Weighted Anderson clusters for a spin-(1, ½, ½, 1) Heisenberg strip with four sites, one triangle, one pentagon and one pendant spin per cell

Each cell n ∈ ℤ has spins aₙ, bₙ, cₙ and dₙ of lengths 1, ½, ½ and 1 (ħ = 1), and

H = Σₙ [aₙ·bₙ + aₙ·aₙ₊₁ + bₙ·cₙ + bₙ·dₙ + dₙ·bₙ₊₁ + dₙ·dₙ₊₁].

Bound the ground-state energy per cell, e, by sharing each coupling among its copies in a finite cluster, equally and then optimally.

Gaps come from the printed, rounded bounds.

If the translates of K add up to H, then e is at least K's lowest level. All bounds are verified and rounded outwards. On the consecutive sites d₁, a₂, b₂, c₂, d₂, a₃ (written d₁…a₃), equal shares give

K = a₂·b₂ + a₂·a₃ + b₂·c₂ + b₂·d₂ + d₁·b₂ + d₁·d₂.

The lowest sectors of K begin at −(16 + √17)/4 ≈ −5.031 for total spin 0 (9 multiplets), −4.489 for 1 (21), −3.714 for 2 (21) and −2.138 for 3 (13). So e ≥ −5.031.

On d₁…b₃, equal shares give

K = (1/2) (a₂·b₂ + a₃·b₃ + d₁·b₂ + d₂·b₃) + a₂·a₃ + b₂·c₂ + b₂·d₂ + d₁·d₂.

The lowest sectors of K begin at −5.1461 for total spin ½ (30 multiplets), −4.497 for 3/2 (42), −3.318 for 5/2 (34) and −1.514 for 7/2 (18). So e ≥ −5.147.

The lowest multiplet has ⟨a₂·b₂⟩ = −0.23 and ⟨a₃·b₃⟩ = −0.44; ⟨d₁·b₂⟩ = 0.22 and ⟨d₂·b₃⟩ = −0.45. To first order, moving part of a positive coupling to a copy with a higher mean raises the level. Optimizing and rounding gives

K = 0.75 a₂·b₂ + 0.25 a₃·b₃ + a₂·a₃ + b₂·c₂ + b₂·d₂ + d₁·b₂ + d₁·d₂.

The lowest sectors of K begin at −4.9502 for total spin ½, −4.453 for 3/2, −3.499 for 5/2 and −1.959 for 7/2. So e ≥ −4.951. This cluster's −4.948 in the table below uses the shares before rounding.

Matrix-product states of bond dimension χ give e ≤ −3.226 (χ = 2), −3.651 (χ = 4), −3.814 (χ = 8), −3.862 (χ = 16), −3.893 (χ = 32) and −3.908 (χ = 48). For 9 of the 15 clusters tried, picked by their results, the table has the lower bound with equal shares, that level's total spin, and the bound with optimized shares. A gap is the distance to −3.908 as a fraction of |e| ≈ 3.908.

cluster | spins | states | equal shares | total spin | gap | optimized | gap | time
d₁…a₃ | 6 | 324 | −5.031 | 0 | 29% | −5.031 | 29% | 0.01 s
d₁…b₃ | 7 | 648 | −5.147 | ½ | 32% | −4.948 | 27% | 0.04 s
a₁…d₂ | 8 | 1296 | −5.124 | 0 | 31% | −4.948 | 27% | 0.07 s
b₁…b₃ | 9 | 2592 | −5.269 | ½ | 35% | −4.948 | 27% | 0.09 s
c₁…c₃ | 9 | 2592 | −5.124 | ½ | 31% | −4.948 | 27% | 0.09 s
a₁…a₃ | 9 | 3888 | −4.743 | 1 | 21% | −4.565 | 17% | 0.1 s
d₁…d₃ | 9 | 3888 | −4.578 | 1 | 17% | −4.559 | 17% | 0.1 s
d₁…a₄ | 10 | 11664 | −4.230 | 1 | 8.2% | −4.187 | 7.1% | 0.4 s
a₁…c₃ | 11 | 15552 | −4.739 | 1 | 21% | −4.554 | 17% | 0.6 s

So −4.187 ≤ e ≤ −3.908. The lower bound comes from the row d₁…a₄, whose shares are listed below. The cluster b₁…b₃, which cuts a₁·b₁, a₁·a₂, d₀·b₁, d₀·d₁ on the left and a₃·a₄, b₃·c₃, b₃·d₃, d₂·d₃ on the right, leaves an optimized gap of 1.040, which is 1.6 times the 0.651 of d₁…d₃, which cuts a₁·a₂, b₁·d₁, d₀·d₁ on the left and a₃·a₄, d₃·b₄, d₃·d₄ on the right. On d₁…b₃ optimizing gains 0.199. With the rest kept equal, reweighting aₙ·bₙ alone recovers 7% of the unrounded gain; dₙ·bₙ₊₁ alone, 88% (separate gains need not add up).

On d₁…a₄, the rounded shares below, listed from left to right, prove e ≥ −4.187. At the optimum, some state of the lowest level gives all copies of a term one mean. The means are uncertified.

term | copies' means at equal shares | new shares | common mean at the optimum | trial state
aₙ·bₙ | −0.68, −0.51 | 0.46, 0.54 | −0.570 | −0.518
aₙ·aₙ₊₁ | −1.36, −1.50 | 0.54, 0.46 | −1.415 | −1.278
bₙ·cₙ | −0.44, −0.50 | 0.63, 0.37 | −0.524 | −0.580
bₙ·dₙ | −0.08, −0.46 | 0.67, 0.33 | −0.231 | −0.096
dₙ·bₙ₊₁ | −0.20, 0.06 | 0.51, 0.49 | −0.051 | −0.103
dₙ·dₙ₊₁ | −1.45, −1.32 | 0.5, 0.5 | −1.395 | −1.333

With coupling J on dₙ·dₙ₊₁, the cluster d₁…b₃ has these rounded best shares. The upper bounds use χ ≤ 16.

J | equal-share bound | shares of aₙ·bₙ | dₙ·bₙ₊₁ | e ≥ | e ≤
0.25 | −3.918 | 0.7, 0.3 | 0.9, 0.1 | −3.674 | −2.989
0.5 | −4.276 | 0.75, 0.25 | 1, 0 | −3.953 | −3.228
1.5 | −6.094 | 0.75, 0.25 | 1, 0 | −5.951 | −4.527
2 | −7.066 | 0.75, 0.25 | 1, 0 | −6.951 | −5.207